The monomer–dimer gas on the sodalite net with two types of bond

The infinite sodalite net has sites A to F in each cell (r₁,r₂,r₃). With a bare letter meaning cell 0, the bonds of type 1 are the translates of A–D(1,0,0), A–E(0,0,−1), B–D, B–F(0,0,−1), C–E and C–F(1,0,0); those of type 2 are the translates of A–B, A–C, B–C(0,1,0), D–E(0,1,0), D–F and E–F. Dimers cover bonds, no two sharing a site, with activity 2z on type 1 and z on type 2, where z = 1. Bound the pressure p = lim (ln Z)/N per site.

Bounds are rounded outwards (lower ones down, upper ones up). Gaps and percentages come from the printed numbers.

By Heilmann–Lieb the matching polynomial's roots are real, with squares x ≤ 4×5 = 20, as a path continues along bonds of total weight at most 5. So p is the mean of g(x) = ½ ln(1 + x), whose derivatives alternate in sign. By Godsil, ⟨xᵏ⟩ counts closed walks of length 2k on the tree of self-avoiding paths, each outward step weighted by its activity over z.

From any site, the paths of 1, 2, … steps weigh 6, 26, 114, 482, 2058, and the closed walks of 2, 4, … steps 6, 6² + 2×2×4 + 2×5 = 62, 6³ + 2×6×26 + 2×2×4² + 2×5² + 114 = 756, then 10006 and 139116.
With three rings of 4 bonds per cell, of total weight 12, the mean first departs from that on the tree of all non-reversing paths at k = 4: 10022 − 8×12/6 = 10006.

For k = 0, 1, …, the moments mₖ = ⟨xᵏ⟩ begin 1, 6, 62, 756, 10006, 139116, 1998900, 29407944. The means of (20 − x)xᵏ begin 14, 58, 484, 5114, 61004, 783420.

A Gauss, Radau or Lobatto rule replaces the spectrum by a few weighted nodes with the same moments up to order K, fixing none, one or both ends of x's range as nodes. The others are the roots of a polynomial that is orthogonal under the weight which vanishes at those ends. The rule integrates a Hermite interpolant of g, whose remainder has one sign, so rules with a node at 0 give lower bounds and the others upper bounds.
K = 1: Lobatto gives (7/10) g(0) + (3/10) g(20), so p ≥ 0.456.
   Gauss gives g(6), so p ≤ 0.973.
K = 2: Radau gives (13/31) g(0) + (18/31) g(31/3), so p ≥ 0.704.
   Radau gives (98/111) g(29/7) + (13/111) g(20) ≈ 0.7229 + 0.1783, so p ≤ 0.902.
K = 3: Lobatto gives (853/2420) g(0) + 0.5963 g(242/29) + (173/3380) g(20) ≈ 0 + 0.666 + 0.078, so p ≥ 0.744.
   Gauss, from the roots of 13x² − 192x + 346, gives 0.6310 g((96 − √4718)/13) + 0.36897 g((96 + √4718)/13) ≈ 0.3571 + 0.4824, so p ≤ 0.840.
K = 4: Radau, from the roots of 173x² − 3291x + 12209, gives 0.2612 g(0) + 0.4845 g(5.051) + 0.2543 g(13.97) ≈ 0 + 0.436 + 0.344, so p ≥ 0.780.
   Radau, from the roots of 853x² − 10881x + 15589, gives 0.56145 g(1.6448) + 0.4156 g(11.11) + 0.02291 g(20) ≈ 0.2730 + 0.5183 + 0.0349, so p ≤ 0.827.
K = 5: Lobatto, from the roots of 15589x² − 265764x + 843235, gives 0.2334 g(0) + 0.4540 g(4.215) + 0.3022 g(12.83) + 0.010414 g(20) ≈ 0 + 0.3749 + 0.3969 + 0.0159, so p ≥ 0.787.
   Gauss, from the roots of 1063x³ − 24822x² + 142963x − 122442, gives 0.44194 g(1.0338) + 0.37355 g(7.5399) + 0.18451 g(14.777) ≈ 0.157 + 0.401 + 0.254, so p ≤ 0.812.
K = 6: Radau, from the roots of 183663x³ − 5071099x² + 39584622x − 76371283, gives 0.1888 g(0) + 0.3770 g(2.883) + 0.2946 g(9.427) + 0.13963 g(15.301) ≈ 0 + 0.2557 + 0.3453 + 0.1949, so p ≥ 0.795.
   Radau, from the roots of 1968027x³ − 42097441x² + 215470158x − 156185557, gives 0.40407 g(0.86519) + 0.36495 g(6.5753) + 0.2263 g(13.95) + 0.004716 g(20) ≈ 0.1259 + 0.3695 + 0.3060 + 0.0072, so p ≤ 0.809.

Gaps are relative to the last row's midpoint, p ≈ 0.802, and some odd K are skipped.
K | p ≥ | p ≤ | gap/p
6 | 0.795 | 0.809 | 1.7%
7 | 0.7977 | 0.8048 | 0.89%
8 | 0.7999 | 0.8039 | 0.50%
10 | 0.8012 | 0.8025 | 0.16%
12 | 0.80158 | 0.80199 | 0.051%
14 | 0.80170 | 0.80184 | 0.017%
These rules and 14 exact moments took 0.7 s. The Mayer series begins 3 − 31/2 + 126 − 5003/4 ≈ −1137, with growing terms. At K = 8, knowing only x ≤ 40 gives p ≤ 0.8044, and having no ceiling p ≤ 0.8048, which multiply the gap by 1.1 and 1.2.

The covered share of the sites is ρ = ⟨zx/(1 + zx)⟩. Its derivatives in x alternate too, and the rules without the top node are Padé approximants. These are the first few.
ρ ≤ 6z/(1 + 6z) ≤ 0.8572
ρ ≥ 18z/(3 + 31z) ≥ 0.5294
ρ ≤ (78z + 346z²)/(13 + 192z + 346z²) ≤ 0.7696
ρ ≥ (1038z + 9020z²)/(173 + 3291z + 12209z²) ≥ 0.6417
ρ ≤ (6378z + 83026z² + 122442z³)/(1063 + 24822z + 142963z² + 122442z³) ≤ 0.7273
K = 14 gives 0.69755 ≤ ρ ≤ 0.69849. The Bethe approximation, which ignores rings, gives p ≈ 0.80083, and that lies 0.11% of p below the lower bound.